The lowest ²S level of Fe²³⁺, by projecting the repulsion

Fe²³⁺ has three electrons around a clamped point nucleus of charge Z = 26. In the continuum, H = Σᵢ(pᵢ²/2 − 26/rᵢ) + Σᵢ<ⱼ 1/rᵢⱼ hartree. The sector ²S has spin 1/2, L = 0 and even parity, with multiplets at E₁ ≤ E₂ ≤ …. Enclose E₁.

Bounds and ranges are rounded outwards (lower ends down, upper ends up), with the blocks' levels rounded down. The shares kept and each step's gap come from the printed numbers.

Without repulsion the orbitals lie at −338/n², and ²S begins with 1s²2s at −760.5; 1s²3s at −713.556. So E₁ ≥ −760.5. As Z → ∞ the lowest level becomes 1s²2s. The hydrogenic Slater integrals of 1s²2s, in units of Z, are F⁰ = 5/8 for 1s²; F⁰ = 17/81, G⁰ = 16/729 for 1s2s.

For a projector P on pair functions, Cauchy–Schwarz gives 1/r₁₂ ≥ P(P r₁₂ P)⁻¹P (Bazley). With a single function this replaces ⟨1/r₁₂⟩ by 1/⟨r₁₂⟩. At Z = 26 the three pairs of 1s²2s ²S are:
pair | number | ⟨1/r₁₂⟩ | ⟨r₁₂⟩ | share kept
1s² ¹S | 1 | F⁰ = 16.25 | 0.08413 | 73%
1s2s ³S | 3/2 | F⁰ − G⁰ = 4.886 | 0.2408 | 85%
1s2s ¹S | 1/2 | F⁰ + G⁰ = 6.027 | 0.2373 | 70%
Summed over pairs, that keeps 20.2 of a repulsion of 26.6.

Let P cover all pairs from 1s–2s, so that an electron outside this set feels no repulsion. Lower all omitted orbitals of each l to the first of them, written for instance ≥3s (Fox). This comparison Hamiltonian splits into blocks. The inner block, with all three in the set, has two states, starting at −739.843. The others have infinitely degenerate levels. Here are the lowest few, one for each symmetry of the core, which is named by its largest component:
1s² ¹S + ≥3s: −663.749 − 338/9 ≥ −701.305
1s + ≥2p, ≥2p: −338.000 − 338/4 − 338/4 ≥ −507.000
No such block undercuts −739.843, so E₁ ≥ −739.843.

Next we add hydrogenic shells or compact orbitals r^(l+j) exp(−52r), j = 0, 1, …, whose one-electron levels are also replaced by lower bounds. Compact (1,1) means one s and one p in all. At each step E₁ lies above the lesser of the two block columns, and below full CI in the same orbitals, all verified in interval arithmetic. Gaps are relative to 26.190, the best CI energy's rise above −760.5, and times leave out the integrals and the other moves.
step | added | states | inner block's lowest level | lowest other block | CI | gap | seconds | other moves tried, and their gaps
1 | 1s–2s | 2 | −739.843 | ¹S + ≥3s at −701.305 | −733.933 | 23% | 0.09 | –
2 | compact (1,1) | 11 | −736.458 | ¹S + ≥3s at −698.537 | −734.008 | 9.4% | 0.04 | 3s: 20%
3 | compact (2,2,1) | 44 | −735.502 | ¹S + ≥3s at −698.018 | −734.105 | 5.3% | 0.05 | 3s: 7.8%
4 | compact (3,3,2,1) | 144 | −735.054 | ¹S + ≥3s at −697.857 | −734.173 | 3.4% | 0.08 | 3s: 4.3%; 2p: 4.8%
5 | compact (5,4,3,2) | 431 | −734.762 | ¹S + ≥3s at −697.774 | −734.256 | 1.9% | 0.2 | 3s: 2.7%; 2p: 3.0%
6 | compact (7,6,5,4,3) | 1874 | −734.575 | ¹S + ≥3s at −697.678 | −734.295 | 1.1% | 0.3 | 3s: 1.7%; 2p: 1.7%
7 | 3s | 2050 | −734.567 | ¹S + ≥4s at −681.247 | −734.310 | 0.98% | 0.4 | 2p: 1.0%
8 | 2p | 2309 | −734.556 | ¹S + ≥4s at −681.247 | −734.310 | 0.94% | 0.5 | 4s: 0.97%
Thus −734.556 ≤ E₁ ≤ −734.310, from step 8.

These diagnostics are uncertified, and use unrounded values. The last CI state's repulsion of 25.8 comes mainly from the pair symmetries below. The fourth column is the share that the projection misses in each step's own CI state. The last is how far the lowest inner level, whichever state that then is, falls if this symmetry's repulsion is dropped.
symmetry | pairs | repulsion | missed at steps 1–8 | fall
¹S | 1.50 | 18.8 | 25%, 7.0%, 3.7%, 2.5%, 1.9%, 1.3%, 1.3%, 1.2% | 18.7
³S | 1.50 | 7.01 | 15%, 8.4%, 4.3%, 2.1%, 0.79%, 0.17%, 0.15%, 0.043% | 7.10
In all 0.24 is missed, 99% of it in ¹S pairs, against a last gap of 0.246. Traces aside, the CI state (in brackets, the inner block's) has 3.000 (3.000) s electrons, and in unscreened orbitals it includes 99.6% (99.5%) 1s²2s.

The ²S continuum starts at the lowest ¹S level of Fe²⁴⁺, which a separate calculation puts in [−659.91, −659.90]. So E₁ is bound by 74.40 to 74.66 hartree (2024.5 to 2031.7 eV). With the inner block's next level in place of its lowest, the lower bound on E₂ first clears −734.310 at step 1, with −701.305, and reaches −692.889 at step 8, which proves E₂ − E₁ ≥ 41.421.

Beyond first order, Δ = E₁ + (9/8)Z² − 1.02281Z lies in [−0.650, −0.403]. Projection and CI at other charges give:
Si¹¹⁺, Z = 14 (1s–4s, 2p + 25 compact): E₁ in [−206.712, −206.587], Δ in [−0.532, −0.406]
Ar¹⁵⁺, Z = 18 (1s–3s, 2p + 25 compact): E₁ in [−346.661, −346.493], Δ in [−0.572, −0.403]